Two bosons and an impurity in a one-dimensional trap

Two identical bosons A of mass 1 and an atom B of mass 1 move on a continuous line, each in a harmonic trap with ħ = ω = 1. Pairs repel by gδ(x − x′), with g(AA) = 10 and g(AB) = 2. E is the lowest level of odd parity of the internal motion, without the centre of mass's ½.

Bounds are rounded outwards (lower ones down, upper ones up). Gaps come from the printed numbers.

In mass-scaled coordinates this is a plane oscillator, where a pair of reduced mass μ makes a δ line of strength γ = g√μ: 10√(1/2) = 7.0711 for AA and 2√(1/2) = 1.4142 for AB. Each ordering fills a wedge of angle φ, with cos²φ = (1/2) × (1/2)/1² = 1/4 (60.00°) for AAB and cos²φ = (1/2) × (1/2)/1² = 1/4 (60.00°) for ABA. Free levels are 2, 4, 4, 6, 6, 6, 8, 8, …, and hard cores on all three pairs give 1 + 180°/60.00° in AAB, so 2 ≤ E ≤ 4.

In the free state with (1, 0) quanta along and across AA, √π V = 7.0711 + 2 × 1.4142 × 1/4 ≈ 7.778, so first order estimates 2 + 7.778/√π = 6.388, beyond even the hard-core value.

Weinstein weakens each line by letting it act on only n Hermite modes. With G their free resolvent, each negative eigenvalue of 1/γ + G(ε) is a level lifted above ε. Take ε = 3.23 and the mode x exp(−x²/2), which leaves 1.73 for the motion across. On one line G = Γ(−0.615)/2Γ(−0.115) = 0.1995. Between lines whose directions differ by θ, √π G = Σⱼ C(2j, j) 4⁻ʲ cos²ʲ⁻¹θ (cos²θ − 2j sin²θ)/(2j + 2 − ε):
AA and AB, θ = 60.00°: √(1/4) × [−1/1.23 − (5/8)/0.77 − (33/128)/2.77 − (85/1024)/4.77 − 0.0246/6.77 + …], so the whole series gives G = −0.4908
AB and the other AB, θ = 180° − 60.00°: −√(1/4) × [−1/1.23 − (5/8)/0.77 − (33/128)/2.77 − (85/1024)/4.77 − 0.0246/6.77 + …], so G = 0.4908.
On AA and the normalized sum of the AB modes (whose coupling to AA gains √2), 1/γ + G = [[0.1414 + 0.1995, −0.6941], [−0.6941, 0.7071 + 0.1995 + 0.4908]], with eigenvalues −0.0031 and 1.74. Of one free level under 3.23, none can stay, so E ≥ 3.23. At 3.28, [[0.387, −0.705], [−0.705, 1.451]] lifts zero of one, too few.

Rayleigh–Ritz with polynomials in each wedge's polar coordinates gives upper bounds. Gaps are relative to the shift from 2, about 1.32.
n | trial functions | lower | upper | gap | time
1 | 4 | 3.23 | 3.84 | 46% | 80 ms
2 | 12 | 3.312 | 3.328 | 1.2% | 80 ms
4 | 40 | 3.31707 | 3.31761 | 0.041% | 80 ms
8 | 84 | 3.317531 | 3.317600 | 0.0052% | 0.12 s
16 | 180 | 3.317589 | 3.317600 | 0.00083% | 0.23 s
32 | 288 | 3.3175981 | 3.3175998 | 0.00013% | 0.53 s
So 3.3175981 ≤ E ≤ 3.3175998. Eight modes give 2.227 without AA (whose trial ⟨V⟩ is 0.192) and 2.850 without AB (whose trial ⟨V⟩ is 0.250).

The same methods enclose the other low levels of this symmetry.
level | free | bounds (lower at n = 8) | all cores hard
second | 4 | [5.23284, 5.23311] | 3 + 180°/60.00° ≈ 6.000 in AAB
third | 4 | [5.474121, 5.474137] | 1 + 360°/60.00° ≈ 7.000 in AAB
fourth | 6 | [6.788349, 6.788351] | 1 + 360°/60.00° ≈ 7.000 in ABA
fifth | 6 | [7.17128, 7.17196] | 5 + 180°/60.00° ≈ 8.000 in AAB
sixth | 6 | [7.418188, 7.418252] | 3 + 360°/60.00° ≈ 9.000 in AAB

Scaling all couplings:
g(AA), g(AB) | lower at n = 16 | upper
1, 0.2 | 2.3546537 | 2.3546540
5, 1 | 2.9973923 | 2.9973980
20, 4 | 3.590803 | 3.590816
100, 20 | 3.907463 | 3.907475